Making a bootstrap see the offset charge of a loop of three Josephson junctions

Superconducting islands 1 and 2 and the ground, 0, are joined by the junctions 1–0, 1–2 (flux phase π) and 2–0 (two pairs at a time). A junction of the default area, 1, has capacitance C and Josephson energy 0.5, in units of e²/2C. A further capacitance 2C joins each of 1–0 and 2–0. H = 4(n − g)ᵀc⁻¹(n − g) + V, where c is the capacitance matrix in units of C, nⱼ = −i ∂/∂φⱼ counts Cooper pairs, with no cut-off, the offset charges are g = (0.2, 0.5), and
  V = −0.5 cos φ₁ + 0.5 cos(φ₁ − φ₂) − 0.5 cos 2φ₂.
Bound the ground energy E₀.

Bounds, including those on the charging energy, ε and the shift, are rounded outwards (lower ones down, upper ones up). Gaps and percentages come from the printed numbers.

Here c = [4, −1; −1, 4], so the charging energy at g = 0 is (16n₁² + 8n₁n₂ + 16n₂²)/15. With the offsets it is (400n₁² + 200n₁n₂ + 400n₂² − 260n₁ − 440n₂ + 136)/375. With uⱼ = exp(iφⱼ), n − g has the same commutators as n, so squares alone can't prove more than the ground energy at g = 0. But charges are integers, which makes each of these products P nonnegative:
  n₁(n₁ − 1), n₂(n₂ − 1), (n₁ + n₂)(n₁ + n₂ − 1), (n₁ − n₂)(n₁ − n₂ + 1)

Subtracting
  0.4n₂(n₂ − 1)
leaves the charging energy (400n₁² + 200n₁n₂ + 250n₂² − 260n₁ − 290n₂ + 136)/375, which is at least 0.1 for all real n. Its offset can only raise the energy, so E₀ ≥ 0.1 + min ε, where ε is the local energy of any exp F under (16n₁² + 8n₁n₂ + 10n₂²)/15 + V. Take
  F = 0.32 cos φ₁ − 0.27 cos(φ₁ − φ₂) + 0.17 cos 2φ₂
  ∂₁F = −0.32 sin φ₁ + 0.27 sin(φ₁ − φ₂)
  ∂₂F = −0.27 sin(φ₁ − φ₂) − 0.34 sin 2φ₂
  ε = (−20533 − 23800 cos φ₁ + 10368 cos φ₂ + 8192 cos 2φ₁ + 5508 cos(φ₁ + φ₂) + 26400 cos(φ₁ − φ₂) − 7000 cos 2φ₂ − 10368 cos(2φ₁ − φ₂) + 4352 cos(φ₁ + 2φ₂) − 4352 cos(φ₁ − 2φ₂) + 6561 cos(2φ₁ − 2φ₂) − 5508 cos(φ₁ − 3φ₂) + 5780 cos 4φ₂)/150000
A sum of squares proves ε ≥ −0.5, so E₀ ≥ −0.4. On the charge states (−1, 1), (0, 0), (0, 1), (1, 0), (1, 1),
  H = [556/375, 0.25, −0.25, 0, 0; 0.25, 136/375, 0, −0.25, 0; −0.25, 0, 0.256, 0.25, −0.25; 0, −0.25, 0.25, 0.736, 0; 0, 0, −0.25, 0, 436/375],
and the vector (0.26, −0.55, 1, −0.53, 0.22) gives E₀ ≤ 0.01.

Level L imposes ⟨O†O⟩ ≥ 0 on products of up to L of V's exponentials, or up to L − 1 and one charge, and ⟨O†PO⟩ ≥ 0 on products of up to L − 1. The duals are checked exactly. The gap is the distance to the best upper bound, relative to the shift E₀(g) − E₀(0) ≈ 0.139.

L | free moments | lower bound without P | with P | gap | seconds
1 | 23 | −0.45 | −0.41 | 2.3 | 0.04
2 | 138 | −0.2290 | −0.1197 | 0.26 | 0.8

A trial state with all |nⱼ| ≤ 15 gives E₀ ≤ −0.084. At g = 0, the last bound without P and a similar trial state put E₀(0) in [−0.2290, −0.2240], so the shift lies in [0.1043, 0.1450]. At level 2 the heaviest term with P is about 0.40 O†PO, with P = n₂(n₂ − 1) and O ≈ 1 − 0.2u₁ + 0.1u₁⁻¹ + 0.1u₁u₂⁻¹ − 0.1u₂⁻² + 0.1u₁⁻¹u₂, rounded to tenths and without any smaller terms.

kept at level 2 (selected cases) | lower bound | part of the full gain
no P | −0.2290 | 0%
only ⟨P⟩ ≥ 0 | −0.1893 | 36.3%
only single islands' P | −0.1274 | 93.0%
only P = n₁(n₁ − 1) | −0.2108 | 16.7%
only P = n₂(n₂ − 1) | −0.1363 | 84.8%
only P = (n₁ + n₂)(n₁ + n₂ − 1) | −0.1983 | 28.1%
everything | −0.1197 | 100%

The last optimum without P has ⟨n⟩ = g, and its least ⟨P⟩ is ⟨n₂(n₂ − 1)⟩ = −0.15, which no integer charge allows.

As the first offset varies:

g₁ | E₀, from level 2 and a trial state
0 | [−0.128, −0.088]
0.1 | [−0.127, −0.087]
0.3 | [−0.109, −0.080]
0.4 | [−0.101, −0.075]